Quantum Max Cut on a polyhedron of 8 triangles and 6 quadrilaterals, with weights

On 12 qubits, hᵢⱼ = (1 − SWAPᵢⱼ)/2 projects on a singlet. Bound the top eigenvalue λ of Σ w hᵢⱼ over the 24 edges:
w = 2 on 4–5, 4–6, 5–6, 9–10, 9–12, 10–12
w = 1 on 1–2, 1–4, 1–5, 1–11, 2–3, 2–9, 2–10, 3–4, 3–6, 3–8, 5–7, 6–7, 7–8, 7–11, 8–9, 8–12, 10–11, 11–12

Bounds are rounded outwards (lower ones down, upper ones up). Percentages come from the printed bounds, and the share of λ that the matching achieves is rounded down.

Any state's score bounds λ from below. A maximum cut, {1,3,6,7,10,12} | {2,4,5,8,9,11}, misses 2–9, 3–6, 4–5, 6–7, 8–9, 10–12, and scores 22/2 as a product state. Singlets on the matching 1–2, 3–8, 4–6, 5–7, 9–12, 10–11 leave 1/4 on the other edges, and score 8 + 22/4 = 13.5.

From above, a star of d edges has Σh ≤ (d+1)/2, so the positive parts of 2⟨h⟩ − 1 form a fractional matching. Its dual, yᵢ + yⱼ ≥ w with y = 1 on {2,4,5,6,8…12} (0 elsewhere), gives λ ≤ (30 + 9)/2 = 19.5.

Squares of Hermitian operators are nonnegative, and expand by h² = h and {hᵢⱼ, hᵢₖ} = (hᵢⱼ + hᵢₖ − hⱼₖ)/2. Images are under the 12 symmetries generated by (2 11)(3 7)(4 5)(9 12) and (1 2 3 8 7 11)(4 9 6 12 5 10).
  (6 − 3(h₁,₂ + h₁,₁₁) − 2(h₁,₄ + h₁,₅))² = 36 − 16.5(h₁,₂ + h₁,₁₁) − 12(h₁,₄ + h₁,₅) − 3(h₂,₄ + h₂,₅ + h₄,₁₁ + h₅,₁₁) − 4.5h₂,₁₁ − 2h₄,₅, weight 6, 6 images
  (3 − 2(h₁,₄ + h₁,₅ + h₄,₅))² = 9 − 6(h₁,₄ + h₁,₅ + h₄,₅), weight 21, 6 images
  (3 − 2(h₄,₅ + h₄,₆ + h₅,₆))² = 9 − 6(h₄,₅ + h₄,₆ + h₅,₆), weight 43, 2 images
The weighted sum is ≥ 0, with constant 6×6×36 + 6×21×9 + 2×43×9 = 3204. Dropping non-edges, each coefficient of −h should reach 198w:
  1–2, 1–11, 2–3, 3–8, 7–8, 7–11: 2×6×16.5 = 198
  12 edges like 1–4: 6×12 + 21×6 = 198
  4–5, 4–6, 5–6, 9–10, 9–12, 10–12: 6×2 + 21×6 + 43×6 = 396
So λ ≤ 3204/198 < 16.1819.

Diagonalization certifies 14.96421 ≤ λ ≤ 14.96422. Measured from the lower end, the stars are 30% off and these squares 8.1%. At level k of a hierarchy, a semidefinite program finds the best sum of squares of degree-k polynomials in Paulis or swaps:
  Pauli level 1 (10 moments): λ ≤ 19.2617, 29% off
  swap level 1 (160 moments): λ ≤ 15.5008, 3.6% off
  Pauli level 2 (160 moments, 0.1 s): λ ≤ 15.2001, 1.6% off
  swap level 1 plus products of two edges (1010 moments, 4 s): λ ≤ 14.96443, 0.0015% off

Uncertified ⟨h⟩ at swap level 1 (in brackets, the top eigenstate), for one edge of each symmetry class: 0.61 (0.61) on 1–2, 0.49 (0.44) on 1–4, 0.50 (0.50) on 4–5.

Total spin 6 scores 0. For each lower total spin S, the top eigenvalue, and its bound from swap level 1 with ⟨hS²⟩ = S(S+1)⟨h⟩ imposed:
  S = 5, irrep [11,1], dimension 12 − 1 = 11: x/2 ≈ 4.151, where x² − 13x + 39 = 0; bound 4.546
  S = 4, irrep [10,2], dimension 66 − 12 = 54: 8.247; bound 8.462
  S = 3, irrep [9,3], dimension 220 − 66 = 154: 10.935; bound 11.429
  S = 2, irrep [8,4], dimension 495 − 220 = 275: 13.100; bound 13.594
  S = 1, irrep [7,5], dimension 792 − 495 = 297: 14.292; bound 14.944
  S = 0, irrep [6,6], dimension 924 − 792 = 132: 14.964; bound 15.498
Only S = 0 has a bound reaching λ.

By the printed squares alone, the matching achieves 13.5/16.1819 ≥ 83.4% of λ.